Eight spin-½ electrons on Haldane's sphere at 2l = 5 with Coulomb repulsion in the n = 1 level, total spin 0

N = 8 spin-½ electrons share the 6 orbitals of one Landau level on a sphere, a finite shell with l = 5/2. That is the value 2l = (3/4) N − 1 of the singlet ν = 4/3 state. With n_m the number of pairs of angular momentum 2l − m (spin triplets for odd m, singlets otherwise), and Haldane's pseudopotentials V_m as coefficients,
H = 0.9976 n₀ + 0.7243 n₁ + 0.9018 n₂ + 0.6554 n₃ + 0.5849 n₄ + 0.5585 n₅.
These are the rounded values for 1/r (in units of e²/εℓ) in the n = 1 Landau level, with r the chord in magnetic lengths ℓ and radius √(3/2). There is no neutralizing background. Bound the lowest energy E with total spin S = 0.

Bounds are rounded outwards (lower ones down, upper ones up), and the certificate's constant down. Gaps come from the printed numbers.

The 6 numbers n_m ≥ 0 sum to 28, of which S(S + 1)/2 + 3N(N − 2)/8 = 18 are triplets. Spread evenly over the pair states they give 21.492, the mean energy of all 105 states with S = S_z = 0. The best S = 0 vector in 29 occupation states (30 ms) gives E ≤ 21.013. Gaps to the upper bound are given as shares of the 0.479 gained below that mean.

Minimizing ⟨H⟩ over mean n_m, under conditions that every state obeys, bounds E from below. The rank-k density multipole has the square G_k = 8 + 2 Σ R_k(m) n_m ≥ 0, where the 6j symbol in R_k(m) = 6(−1)^m{5/2 5/2 5−m; 5/2 5/2 k} makes it a polynomial in x = (5 − m)(6 − m)/17.5 − 1: R₁ = x, R₂ = (105 x² + 6 x − 35)/64. The spin density gives G′_k = 24 + 2 (Σ_triplet − 3 Σ_singlet) R_k n_m ≥ 0. The four holes form h_m = n_m − (1/3) w_m ≥ 0 pairs in a channel of w_m states, so n₀ ≥ 11/3, n₁ ≥ 9, n₂ ≥ 7/3 and so on.
With G₁ alone, the minimum 19.475 has n₀ = 10/7, n₁ = 18 and n₄ = 60/7, where R₁ ≈ 0.714, 0.143, −0.886 and G₁ = 0.
With G₁, …, G₃ alone, the minimum 20.321 has n₀ = 410/91, n₁ = 154/13, n₃ = 80/13 and n₄ = 500/91, where R₃ ≈ 0.119, −0.452, 0.414, −0.314 and G₁ = G₃ = 0.
With G₁, …, G₄ alone, the minimum 20.545 has n₀ = 555/98, n₁ = 993/98, n₃ ≈ 6.46, n₄ = 425/98 and n₅ = 59/42, where R₄ ≈ 0.024, −0.167, −0.500, −0.143, 1.000 and G₁ = G₃ = G₄ = 0.
Each row gives the bound, and the multipole that its minimum violates most (relative to its constant term), both from unrounded n_m.
conditions | E ≥ | gap | worst multipole | time
G_k, k ≤ 1 | 19.475 | 321% | G₃ = −13 | <1 ms
G_k, k ≤ 2 | 19.475 | 321% | G₃ = −13 | <1 ms
G_k, k ≤ 3 | 20.321 | 144% | G′₂ = −18 | <1 ms
G_k, k ≤ 4 | 20.545 | 98% | G′₂ = −11 | <1 ms
all G_k, G′_k | 20.718 | 62% | all ≥ 0 | <1 ms
+ holes | 20.763 | 52% | all ≥ 0 | 1 ms
Onsager's choice, subtracting the potential's own multipole expansion, gives 20.337 (gap 141%).

A rounded certificate for the full linear program subtracts
0.09374 G₁ + 0.02841 G₃ + 0.02653 G′₂ + 0.04036 h₀ − 0.12365 (triplets − 18)
from H, leaving the constant −3.69164 and pair energies ≥ 0.87339. So E ≥ 28·0.87339 − 3.69164 ≥ 20.763. The best trial state's excess of 0.250 over that sits, by unrounded values, in G′₂ (41%), G₁ (26%), G₃ (24%) and h₀ (9%).

For cubic O, O†O + OO† has no three-body part, so it constrains the n_m too. Its positivity for O = a†a†a† (T1: 10 blocks up to 2×2, 20 ms) leaves the bound as it is. Adding O = a†a†a (T2: 15 blocks up to 6×6, 50 ms) gives 20.950 (gap 13%). In all, 20.950 ≤ E ≤ 21.013, with the lower bound from the run with T2, whose own certificate isn't printed.

The mean n_m at each optimum, and the structure factor from all the unrounded n_m (uncertified):
m | x | spread evenly | linear program | + T1, T2 | best trial
0 | 0.71 | 5.24 | 3.67 | 3.67 | 4.22
1 | 0.14 | 10.80 | 11.98 | 11.52 | 11.14
2 | −0.31 | 3.33 | 2.77 | 3.45 | 3.03
3 | −0.66 | 6.00 | 5.01 | 5.48 | 5.78
4 | −0.89 | 1.43 | 3.57 | 2.88 | 2.75
5 | −1.00 | 1.20 | 1.01 | 1.00 | 1.08
G_k/8 for k = 1, …, 5, linear program: 0, 0.51, 0, 0.33, 0.95.
+ T1, T2: 0.01, 0.39, 0.22, 0.39, 0.81.
Best trial: 0.09, 0.54, 0.26, 0.35, 0.73.

The same conditions, spin by spin:
S | E ≥ | E ≤
0 | 20.950 | 21.013
1 | 20.806 | 20.922
2 | 20.711 | 20.712
So the ground state has S = 2.